Quenched free energy of a disordered Ising ladder

Ising spins ± sit on an infinite two-leg ladder. A step adds a rung, with weight u if its spins are equal or v if not, times x and y for equal spins along the first and second leg. Steps are independently of type A with (y, v) = (2, 4) or B with (y, v) = (3, 1), with probabilities 3/4 and 1/4, and x = 2 and u = 2 throughout. Bound γ = lim ⟨ln Z⟩/N = −βf per step.

Bounds are rounded outwards (lower ones down, upper ones up), as are the least and greatest ratios below. Gaps come from the printed numbers.

The state is the last rung, parallel or opposite. From the old state (row) to the new (column), the transfer matrices are A = [10 16; 8 20] and B = [14 5; 10 7].

By Jensen, averaging Z itself bounds γ from above: (3/4)A + (1/4)B = [44 53; 34 67]/4 has the characteristic polynomial 8λ² − 222λ + 573 and top eigenvalue (111 + √7737)/8 ≈ 24.8700, so γ ≤ 3.2137. Multiplying each type's matrix by some c > 0 only adds ⟨ln c⟩ to γ, but can improve this annealed bound (Morita). Annealing shifts the types' frequencies to 0.824 and 0.176, and c = (2, 3) counters that. It gives [102 111; 78 141]/4, with eigenvalue (243 + 3√4017)/8 ≈ 54.1424, and subtracting (3/4) ln 2 + (1/4) ln 3 leaves γ ≤ 3.1972. Such weights on runs of 2, 3 and 4 steps give 3.1969692, 3.1969684 and 3.1969684. From below, ln Z is convex in the entries' logarithms, so each entry may be replaced by its geometric mean: [10.8776 11.9628; 8.45897 15.3832] has eigenvalue 23.4390, and γ ≥ 3.1544.

End the product of matrices with the column e = (1, 1), which doesn't change γ. A step M after the k steps W multiplies Z by a weighted mean of the ratios of WMe's components to We's, whatever came earlier. So the mean logarithms of the least and greatest ratio bound γ.
k = 0: Ae = (26, 28): 26 to 28; Be = (19, 17): 17 to 19. So (3/4) ln 26 + (1/4) ln 17 ≤ γ ≤ (3/4) ln 28 + (1/4) ln 19, or 3.151 ≤ γ ≤ 3.236.
k = 1: AAe = (708, 768): 354/13 to 192/7; ABe = (462, 492): 123/7 to 231/13; BAe = (504, 456): 504/19 to 456/17; BBe = (351, 309): 309/17 to 351/19. So (9/16) ln(354/13) + (3/16) ln(123/7) + (3/16) ln(504/19) + (1/16) ln(309/17) ≤ γ ≤ (9/16) ln(192/7) + (3/16) ln(231/13) + (3/16) ln(456/17) + (1/16) ln(351/19), or 3.1920 ≤ γ ≤ 3.2014.
k = 2: AAAe = (19368, 21024): 1614/59 to 219/8; AABe = (12492, 13536): 141/8 to 1041/59; ABAe = (12336, 13152): 2056/77 to 1096/41; ABBe = (8454, 8988): 749/41 to 1409/77; BAAe = (13752, 12456): 191/7 to 519/19; BABe = (8928, 8064): 336/19 to 124/7; BBAe = (9336, 8232): 26.598 to 26.641; BBBe = (6459, 5673): 18.359 to 18.402. The unrounded ratios give 3.1964 ≤ γ ≤ 3.1975.
k = 3: AAAAe = (530064, 575424): 27.368 to 1998/73; AAABe = (341496, 370656): 1287/73 to 17.632; AABAe = (333792, 361728): 26.720 to 1256/47; AABBe = (228348, 247392): 859/47 to 18.280; ABAAe = (336816, 359136): 27.303 to 27.307; ABABe = (218304, 232704): 17.693 to 17.697; ABBAe = (225072, 239328): 26.623 to 26.628; ABBBe = (155358, 165132): 18.372 to 18.377; BAAAe = (376272, 340848): 27.361 to 27.365; BAABe = (242568, 219672): 17.635 to 17.639; BABAe = (238464, 215424): 828/31 to 187/7; BABBe = (163296, 147456): 128/7 to 567/31; BBAAe = (254808, 224712): 27.293 to 27.298; BBABe = (165312, 145728): 17.702 to 17.707; BBBAe = (171864, 150984): 26.608 to 26.615; BBBBe = (118791, 104301): 18.385 to 18.392. The unrounded ratios give 3.19690 ≤ γ ≤ 3.19703.

Gaps are relative to the plain annealed bound's excess over the last row's midpoint, 0.0167.
k | sequences | γ ≥ | γ ≤ | gap | time
3 | 16 | 3.19690 | 3.19703 | 0.78% | <0.01 s
4 | 32 | 3.196961 | 3.196975 | 0.084% | <0.01 s
5 | 64 | 3.1969675 | 3.1969690 | 0.0090% | <0.01 s
6 | 128 | 3.19696825 | 3.19696841 | 0.00096% | <0.01 s

The periodic chain AABA grows at 3.1929 per step, below γ. Long pure stretches, with eigenvalues 15 + 3√17 and (21 + √249)/2, give 3.2100, above γ.